Barta's bound for the XY model on a trivalent cage of 2 triangles, 6 pentagons and 3 hexagons

For 18 spins 1/2, H = Σ (−SᵢˣSⱼˣ − SᵢʸSⱼʸ) over 27 bonds: the path 1–2–…–18, 1–6, 1–14, 2–9, 3–5, 4–8, 7–12, 10–15, 11–18, 13–17, 16–18. Bound the lowest energy E with total Sᶻ = 0, and the step from E to the lowest energy with Sᶻ = 1.

Bounds are rounded outwards (lower ones down, upper ones up) unless marked “about”. Errors and the step's range come from the printed bounds.

Every exchange element is −1/2, though the graph has odd loops, so E ≥ min Hψ/ψ for any ψ > 0 on the 48,620 configurations with 9 spins down. If a counts antiparallel bonds, ψ = 1 has Hψ/ψ = −0.5a. As a is at most 23 and averages 27×2×9×9/(18×17) = 243/17, −11.5 ≤ E ≤ −7.147.

Take ψ = tᵃ with t = 1.14. Exchanging an antiparallel bond's spins adds −½t^(the change in a) to the diagonal energy. The worst configuration at each a:
a | configurations | down spins of the worst | Hψ/ψ
23 | 18 | {1,3,4,7,9,11,13,15,16} | −½(4 + 8t⁻² + 11t⁻⁴) ≥ −8.335
21 | 284 | {2,4,6,8,10,11,13,14,16} | −½(7 + 10t⁻² + 4t⁻⁴) ≥ −8.532
19 | 2862 | {2,3,6,7,8,11,13,15,16} | −½(13 + 4t⁻² + 2t⁻⁴) ≥ −8.632
17 | 8976 | {1,2,4,6,8,11,12,15,16} | −½(3t² + 11 + 3t⁻²) ≥ −8.604
15 | 14,452 | {1,2,3,4,7,11,12,15,16} | −½(2t⁴ + 2t² + 11) ≥ −8.489
13 | 13,416 | {1,2,3,6,7,11,12,15,16} | −½(3t⁴ + 4t² + 6) ≥ −8.133
11 | 6708 | {3,5,6,7,10,11,12,15,16} | −½(5t⁴ + 4t² + 2) ≥ −7.822
9 | 1680 | {3,4,5,10…15} | −½(9t⁴) ≥ −7.601
7 | 210 | {1,2,6…12} | −½(7t⁴) ≥ −5.912
5 | 12 | {1…6,8,9,10} | −½(t⁴ + 4t²) ≥ −3.444
3 | 2 | {1…9} | −½(3t⁴) ≥ −2.534
So E ≥ −8.632. Raising t worsens the row a = 17, and lowering it a = 19. Numerically, those values of a hold 36% and 25% of the true state's weight.

For comparison, a star of d bonds with Sᶻ = m has its lowest level at −Δ/4 − ½√((d+1)²/4 + (Δ² − 1)m²) if |m| ≤ (d − 1)/2, where Δ = 0 is the zz coupling. Its polarized states, at Δd/4, lie higher. H is half the sum of the stars of 3 bonds around every site, with the minima −4/4, so E ≥ ½(−18×1) = −9.

The eigenvector certifies −7.87525 ≤ E ≤ −7.87524. Barta's and Rayleigh's bounds, each optimized, with parameters counted after symmetry and errors relative to that upper end:
  tᵃ (1 parameter, 0.1 s): −8.610 (9.3%) and −7.768 (1.4%)
  a factor per bond (4 parameters, 0.1 s): −8.571 (8.8%) and −7.784 (1.2%)
  + pairs at distance 2 (9 parameters, 0.2 s): −8.211 (4.3%) and −7.852 (0.30%)
  + all pairs (18 parameters, 0.5 s): −8.054 (2.3%) and −7.8709 (0.055%)
Rayleigh's best t is about 1.215, and at its unrounded value Barta's bound is about −9.8.

With 8 spins down, such functions give [−7.958, −7.7639]. So by them alone the step lies between −7.958 + 7.8709 = −0.0871 and −7.7639 + 8.054 = 0.2901, which doesn't even show its sign. That sector's eigenvector certifies [−7.76801, −7.76800], and the two eigenvectors narrow the difference to [0.10723, 0.10725].